⁴⁸Cr in the d3/2–f7/2 shell model with a surface delta force, spin 6

⁴⁸Cr is modelled as eight protons and eight neutrons outside an inert ³²S core, in the finite basis of the orbits 0d3/2 and 0f7/2 at ε = 0 and 2.9 MeV. They interact only through the surface delta force −4πA δ(Ω₁₂), with all radial integrals set to 1 and A = 0.3 MeV for pairs of isospin 0 and 0.4 MeV for isospin 1. Bound E, the lowest of the 2,313 levels with spin I = 6 and either parity.

Bounds are rounded outwards (lower ones down, upper ones up). Gaps come from the printed numbers, and each set of other percentages is rounded to sum to 100%.

Diagonal elements of the interaction V, in MeV:
d3/2–d3/2, J = 0…3: −0.80, −0.36, −0.16, −0.36
d3/2–f7/2, J = 2…5: −1.03, −0.34, −0.23, −0.44 (T = 0) and 0, −0.15, 0, −0.48 (T = 1)
f7/2–f7/2, J = 0…7: −1.60, −0.63, −0.38, −0.30, −0.19, −0.28, −0.09, −0.49
Between J = 0 pairs in d3/2, f7/2, V ≈ [−0.80, −1.13; −1.13, −1.60].

Average over all determinants of protons (d3/2)⁴ (f7/2)⁴, neutrons (d3/2)⁴ (f7/2)⁴. Pair counts times means of the unrounded V, isospin 0 then 1, are 10·(−0.3600) + 18·(−0.2667) for d3/2–d3/2, 16·(−0.4500) + 48·(−0.2000) for d3/2–f7/2 and 9·(−0.4000) + 19·(−0.2286) for f7/2–f7/2. With Σε = 23.2, this centroid, taken without regard to spin, is −9.94.

H is the sum over 120 pairs of V + (ε₁ + ε₂)/15, whose lowest eigenvalues, with their (J, T), are at least −2.157 (0⁺, 1), −0.836 (2⁻, 0), −0.720 (1⁺, 0), −0.401 (3⁺, 0), −0.338 (2⁺, 1) and −0.292 (5⁻, 1). So E ≥ 120·(−2.157) ≥ −258.84. By Yang's bound one pair state holds at most 16·10/(2·24) = 10/3 pairs, so filling the multiplets gives E ≥ 10·(−2.157) + (50/3)·(−0.836) + 10·(−0.720) + (70/3)·(−0.401) + 50·(−0.338) + 10·(−0.292) ≥ −71.88.

Minimizing ⟨H⟩ over two-body density matrices that obey necessary conditions gives a lower bound. Coupled to good angular momentum, the matrix has 24 entries, with ⟨I²⟩ = 42 (which fixes the spin only on average). D, Q and G require ⟨O†O⟩ ≥ 0 for O = aa, a†a† and a†a, and T1 and T2 require ⟨O†O + OO†⟩ ≥ 0 for a†a†a† and a†a†a, in blocks labelled by the rank, parity and isospin of O. Where a row's optimum clearly violates a block not yet imposed, one is named.
conditions | blocks, largest size | E ≥ | gap | violated eigenvalue | time
D | 16, 2 | −158.43 | 4386% | G(1⁺, 0): −11 | 20 ms
DQ | 32, 2 | −41.35 | 849% | G(1⁺, 1): −1.2 | 40 ms
DG | 40, 2 | −16.09 | 86% | Q(0⁺, 1): −0.069 | 40 ms
DQG | 56, 2 | −15.80 | 77% | T2(3/2⁻, 1/2): −0.26 | 50 ms
+T1 | 89, 7 | −15.65 | 73% | T2(5/2⁻, 1/2): −0.14 | 0.1 s
+T2 | 128, 20 | −14.45 | 36% | – | 0.2 s
From above, diagonalization in the better parity sector (4,829 states, 1 s) gives −13.25. So −14.45 ≤ E ≤ −13.25 MeV, with the lower bound from the +T2 row, whose own certificate isn't printed. Gaps to that upper bound are shares of 3.31 MeV, the trial state's gain below the centroid.

In the trial state, the DQG certificate's squares make up its gap of 2.55 MeV (G 84%, Q 16%). Of its 24 G blocks, these matter most. Listed, from unrounded values, are the lowest eigenvalue at the DQ optimum, the MeV lost if the block is dropped, its squares' value in the trial state, and the main transitions in its leading square.
block | eigenvalue | loss | value | transitions
(0⁺, 1) | −0.70 | 4.7 | 0.001 | 59% f7/2→f7/2, 41% d3/2→d3/2
(3⁺, 0) | −1.02 | 2.2 | 0.25 | 67% f7/2→f7/2, 33% d3/2→d3/2
(5⁺, 0) | −0.90 | 1.6 | 0.38 | 100% f7/2→f7/2
(1⁺, 1) | −1.25 | 0.78 | 0.73 | 62% f7/2→f7/2, 38% d3/2→d3/2
(2⁻, 1) | −0.15 | 0.21 | 0.24 | 94% f7/2→d3/2, 6% d3/2→f7/2
(5⁻, 0) | −0.98 | 0.20 | 0.12 | 88% f7/2→d3/2, 12% d3/2→f7/2
(2⁻, 0) | −0.98 | 0.15 | 0.06 | 93% f7/2→d3/2, 7% d3/2→f7/2
(1⁺, 0) | −1.02 | 0.084 | 0.004 | 100% d3/2→d3/2

The orbits' occupations (uncertified), and the number of pairs in the fullest J = 0 isotriplet:
optimum | d3/2 | f7/2 | pairs
DQ | 6.64 | 9.36 | 16.49
DQG | 7.59 | 8.41 | 3.98
+T1 | 7.55 | 8.45 | 4.01
+T2 | 7.71 | 8.29 | 3.50
diagonalization | 7.81 | 8.19 | 3.20

The lowest level of each of these spins, with the same H, has these two lower bounds and upper bound:
I | DQG | +T2 | E ≤
0 | −16.34 | −15.18 | −15.12
2 | −16.26 | −15.19 | −13.89
4 | −16.08 | −14.91 | −13.45
6 | −15.80 | −14.45 | −13.25
8 | −15.33 | −13.80 | −12.27
10 | −14.72 | −12.97 | −11.27
These figures can't order I = 2 against I = 0. Above the I = 0 level, I = 4 lies at 0.21 to 1.73, I = 6 lies at 0.67 to 1.93 and I = 8 lies at 1.32 to 2.91 MeV, and I = 10 lies above it too. A mixture of the I = 0 and 10 trial states has the same ⟨I²⟩ as I = 6 and an energy of at most −13.65, so no further positivity condition could lift that spin's bound above that energy.